Ising model on the lattice of corner-sharing octahedra, with J₁, J₂, W and h

The infinite lattice of corner-sharing octahedra consists of the integer points (x, y, z) with exactly one odd coordinate, with metric R² = x² + y² + z². Each site has a spin σ = ±1, and H = Σ J σᵢσⱼ + Σ W σᵢσⱼσₖ − Σ h σᵢ, counting each pair once, with couplings labelled by symmetry class. W acts on every image of the right triangle (−1,0,0), (1,0,0), (0,1,0) (4 per site).

class | R² | example | pairs per site
1 | 2 | (1,0,0) to (0,1,0) | 4
2 | 4 | (0,1,0) to (2,1,0), ends share 2 class-1 neighbours | 2

Bound the ground-state energy per site, E₀, for (J₁, J₂, W, h) = (3, 2, −1, 18), (5, 1, 1, 7) and (3, 1, −1, 1).

With spatial averages M = ⟨σ⟩, C = ⟨σᵢσⱼ⟩ and T = ⟨σᵢσⱼσₖ⟩, the energy per site is E = 4J₁C₁ + 2J₂C₂ + 4WT − hM. An inequality that holds in every state of a small cluster can be averaged over all the cluster's symmetry images. That makes it a linear constraint on these moments in any configuration, periodic or not. Below, a, b, c, … are the values on a cluster's sites, in order, and brackets give the classes of their pairs. Each step adds a constraint that the last optimum violates, and minimizes E again. The steps were picked from a wider search, with the final certificate known.

For (3, 2, −1, 18), E = −18M + 12C₁ + 4C₂ − 4T. Term by term, E ≥ −38 at the moments (M, C₁, C₂, T) = (1, −1, −1, 1).
On the pair a (1,0,0), b (0,1,0) [in class 1], L₁ = ⟨(1−a)(1−b)⟩ = 1 − 2M + C₁ ≥ 0. It was −2 at the last optimum; now linear programming gives E ≥ −20 at (0, −1, −1, 1).
On the right triangle a (1,0,0), b (0,1,0), c (2,1,0) [ab, ac in class 1; bc in 2], ⟨(a+b+c)²⟩ = 3 + 4C₁ + 2C₂ ≥ 1, as the sum is odd, so L₂ = 1 + 2C₁ + C₂ ≥ 0. It was −2; now E ≥ −17 at (1/2, 0, −1, 1).
On (0,1,0), (2,1,0) [in class 2], L₃ = ⟨(1−a)(1−b)⟩ = 1 − 2M + C₂ ≥ 0. It was −1; now E ≥ −46/3 at (1/3, −1/3, −1/3, 1).
On (−1,0,0), (1,0,0), (0,1,0), add these lines, whose means follow the arrows:
  −(a + b) → −2M
  ac + bc → 2C₁
  −2abc → −2T
Over 2³ states the least sum is −2, so L₄ = 1 − M + C₁ − T ≥ 0. It was −2/3; now E ≥ −38/3 at (1/3, −1/3, −1/3, 1/3).
On the square a (1,0,0), b (0,1,0), c (2,1,0), d (1,2,0) [ab, ac, bd, cd in 1; ad, bc in 2], ⟨(a+b+c+d−1)²⟩ = 5 − 8M + 8C₁ + 4C₂ ≥ 1, so L₅ = 1 − 2M + 2C₁ + C₂ ≥ 0. It was −2/3; now E ≥ −11 at (1/2, 0, 0, 1/2).
The certificate is E + 11 = 3L₁ + (3/2)L₃ + 4L₄ + (5/2)L₅, in which no term is negative. From above, a search of periodic cells suggests σ = −1 only at (2,1,0), (2,3,0), (0,0,1), (1,2,2), (3,2,2), (0,0,3), with periods (4,0,0), (0,4,0), (0,0,4) (24-site cell). Per cell 48 of 96 and 24 of 48 pairs are antiparallel, which matches the optimum, so E₀ = −11.
Relative to the ordering energy (a uniformly random configuration’s energy minus this one’s), 11, the gap went 245%, 82%, 55%, 39%, 15%, 0, and dropping one constraint reopens it to 27% (L₁), 27% (L₃), 18% (L₄) or 15% (L₅). For general couplings the multipliers are (4W + h − 4J₂)/2 on L₁, (4J₂ + h − 8J₁ − 4W)/4 on L₃, −4W on L₄ and (8J₁ + 4J₂ + 4W − h)/4 on L₅. Varying h alone, the proof holds for 12 ≤ h ≤ 28. Below 12 the structure is beaten by σ = −1 only where 2x + z ≡ 0 mod 4 (6-site cell), with moments (1/3, −1/3, 1/3, 1/3). Above 28 it is beaten by σ = +1 everywhere, with moments (1, 1, 1, 1).

For (5, 1, 1, 7), E = −7M + 20C₁ + 2C₂ + 4T. With L₁ to L₅, E ≥ −22 at (0, −1, 1, −1).
On (1,0,0), (0,1,0), (0,0,1) [all pairs in class 1], (a+b+c)² ≥ 1 gives L₆ = 1 + 3C₁ ≥ 0. It was −2; now E ≥ −37/3 at (1/3, −1/3, 1/3, −1).
On the tetrahedron a (−1,0,0), b (1,0,0), c (0,1,0), d (0,0,1), add:
  −(c + d) → −2M
  2cd + ac + ad + bc + bd → 6C₁
  abc + abd → 2T
Over 2⁴ states the least sum is −2, so L₇ = 1 − M + 3C₁ + T ≥ 0. It was −4/3; now E ≥ −22/3 at (0, −1/3, −1/3, 0).
The certificate is E + 22/3 = (1/2)L₂ + (3/2)L₅ + (4/3)L₆ + 4L₇. Take σ = −1 only at (0,0,−1), (0,1,0), (0,3,0), (0,0,1), (1,0,2), (1,2,2), with periods (2,2,0), (2,−2,0), (2,0,4) (12-site cell). Per cell 32 of 48 and 16 of 24 pairs are antiparallel, which matches the optimum, so E₀ = −22/3.
Relative to the ordering energy, 22/3, the gap went 200%, 68%, 0, and dropping one constraint reopens it to 4.5% (L₂), 14% (L₅), 9.1% (L₆) or 68% (L₇). As C₂ = −1/3 + L₂ − (2/3)L₆, any configuration within ε of E₀ has −1/3 − (1/2)ε ≤ C₂ ≤ −1/3 + 2ε.

For (3, 1, −1, 1), E = −M + 12C₁ + 2C₂ − 4T. With L₁ to L₇, E ≥ −25/3 at (−1/3, −1/3, −1/3, 1).
On the sites of L₇, add:
  c + d → 2M
  2cd + ac + ad + bc + bd → 6C₁
  −(abc + abd) → −2T
Over 2⁴ states the least sum is −2, so L₈ = 1 + M + 3C₁ − T ≥ 0. It was −4/3; now E ≥ −6 at (0, 0, −1, 1).
On a (0,−1,0), b (−1,0,0), c (1,0,0), d (0,1,0), e (0,0,1), add:
  4e + a + b + c + d → 8M
  2(ab + ac + ae + bd + be + cd + ce + de) → 16C₁
  −2(ade + bce) − 3(abc + abd + acd + bcd) → −16T
Over 2⁵ states the least sum is −8, so L₉ = 1 + M + 2C₁ − 2T ≥ 0. It was −1; now E ≥ −5 at (1/3, −1/3, 1/3, 1/3).
The certificate is E + 5 = 2L₅ + 2L₈ + L₉. Take σ = −1 only where 2x + z ≡ 0 mod 4 (6-site cell). Per cell 16 of 24 and 4 of 12 pairs are antiparallel, which matches the optimum, so E₀ = −5.
Relative to the ordering energy, 5, the gap went 67%, 20%, 0, and dropping one constraint reopens it to 27% (L₅), 6.7% (L₈) or 20% (L₉). The simpler choice of σ = −1 only where y ≡ 1 mod 2 (3-site cell) has moments (1/3, −1/3, 1, 1/3), so the certificate's nonzero term is L₅ = 2/3, and it lies 2·(2/3) = 4/3 above the lower bound.

The searches whose results were kept took 0.9 s.